Bottom of the lowest band, from local energies, in a one-dimensional lattice without a centre of inversion

A particle in the infinite continuum has H = −∇² + V, where

V = −0.1 C₁ + 0.2 C₂ − 0.1 C₃ + 0.1 C₄
C₁ = cos x
C₂ = sin x
C₃ = cos 2x
C₄ = sin 2x

Here x is the position times the lattice's wave number b, and energies are in units of ħ²b²/2m. Bound the least energy E₀, which is measured from V's mean.

Bounds are rounded outwards (lower ones down, upper ones up). Percentages come from the printed numbers.

Term by term V ≥ −(0.1×1 + 0.2×1 + 0.1×1 + 0.1×1) = −0.5, and subdividing the cell proves V ≥ v = −0.325. To improve on E₀ ≥ −0.325, write H = (∇ + ∇S)†·(∇ + ∇S) + ε, with S real and periodic. Here ε = V + ∇²S − |∇S|² is the local energy of exp(−S). The first term is nonnegative and annihilates exp(−S), so min ε ≤ E₀ ≤ max ε (Barta).

Build S from C₁, C₂, C₃ and C₄. Each symmetrized wave C below has −∇²C = tC, so its coefficient in ∇Cᵢ·∇Cⱼ is that in CᵢCⱼ times (tᵢ + tⱼ − t)/2.

wave | t | size at most
C₁ | 1 | 1
C₂ | 1 | 1
C₃ | 4 | 1
C₄ | 4 | 1
C₅ = cos 3x | 9 | 1
C₆ = sin 3x | 9 | 1
C₇ = cos 4x | 16 | 1
C₈ = sin 4x | 16 | 1

C₁² = 1/2 + (1/2) C₃, so |∇C₁|² = 1/2 − (1/2) C₃
C₁C₂ = (1/2) C₄, so ∇C₁·∇C₂ = −(1/2) C₄
C₁C₃ = (1/2) C₁ + (1/2) C₅, so ∇C₁·∇C₃ = C₁ − C₅
C₁C₄ = (1/2) C₂ + (1/2) C₆, so ∇C₁·∇C₄ = C₂ − C₆
C₂² = 1/2 − (1/2) C₃, so |∇C₂|² = 1/2 + (1/2) C₃
C₂C₃ = −(1/2) C₂ + (1/2) C₆, so ∇C₂·∇C₃ = −C₂ − C₆
C₂C₄ = (1/2) C₁ − (1/2) C₅, so ∇C₂·∇C₄ = C₁ + C₅
C₃² = 1/2 + (1/2) C₇, so |∇C₃|² = 2 − 2 C₇
C₃C₄ = (1/2) C₈, so ∇C₃·∇C₄ = −2 C₈
C₄² = 1/2 − (1/2) C₇, so |∇C₄|² = 2 + 2 C₇

For S = s₁C₁ + s₂C₂ + s₃C₃ + s₄C₄, ε has mean −0.5 s₁² − 0.5 s₂² − 2 s₃² − 2 s₄², and its terms include C₁ times −0.1 − s₁ − 2 s₁s₃ − 2 s₂s₄, C₂ times 0.2 − s₂ − 2 s₁s₄ + 2 s₂s₃, C₃ times −0.1 − 4 s₃ + 0.5 s₁² − 0.5 s₂² and C₄ times 0.1 − 4 s₄ + s₁s₂.

The coefficients −0.1, 0.2, −0.025 and 0.025 would make ∇²S cancel V. Tuned for a term-by-term estimate, S = −0.11 C₁ + 0.19 C₂ − 0.028 C₃ + 0.02 C₄ gives
ε = −0.026468 − 0.00376 C₁ + 0.00376 C₂ − 0.0009 C₄ − 0.00144 C₅ − 0.01504 C₆ + 0.000768 C₇ − 0.00224 C₈.
The waves add up to at most 0.02791 in size, so E₀ ≥ −0.0544.

Tuned for the true minimum, S = −0.11 C₁ + 0.18 C₂ − 0.024 C₃ + 0.018 C₄ gives
ε = −0.02405 − 0.00176 C₁ + 0.01532 C₂ − 0.01415 C₃ + 0.0082 C₄ − 0.0012 C₅ − 0.0126 C₆ + 0.000504 C₇ − 0.001728 C₈.
At x = 0, ε ≈ −0.0407, and subdivision proves −0.0419 ≤ ε ≤ 0.021 everywhere.

Since min ε is concave in S, it can be maximized numerically, and then proved by subdivision. The listed waves join S in order of their terms' sizes in the last ε above. The shortfall is measured from the upper end of −0.02745572 ≤ E₀ ≤ −0.02745571, which Ritz's method and a Schur complement give in 55 fully symmetric functions (the ground state is positive, so it has that symmetry).

waves in S | rounded coefficients of C₁, C₂, C₃, C₄ | E₀ ≥ | relative shortfall | time
C₁, C₂, C₃ and C₄ | −0.11, 0.18, −0.025, 0.019 | −0.0406 | 48% | 17 ms
+ C₆, C₈ | −0.11, 0.19, −0.028, 0.019 | −0.0291 | 6.0% | 15 ms
+ C₅, C₇ | −0.11, 0.19, −0.028, 0.019 | −0.02788 | 1.5% | 12 ms
+ 8 more from the previous row's ε | −0.11, 0.19, −0.028, 0.019 | −0.02745594 | 0.00084% | 22 ms

Add one wave to C₁, C₂, C₃ and C₄ and optimize again. C₆ with a rounded coefficient of −0.0016 gives E₀ ≥ −0.0296 (removing 84% of the shortfall), C₇ with −0.00034 gives −0.0383 (17%) and C₈ with −0.00037 gives −0.0399 (5.3%). C₅ removes little or nothing.

Second-order perturbation theory gives −0.1²×(1/2)/1 − 0.2²×(1/2)/1 − 0.1²×(1/2)/4 − 0.1²×(1/2)/4 ≈ −0.02750, which is provably too low, by about 0.16% of |E₀|.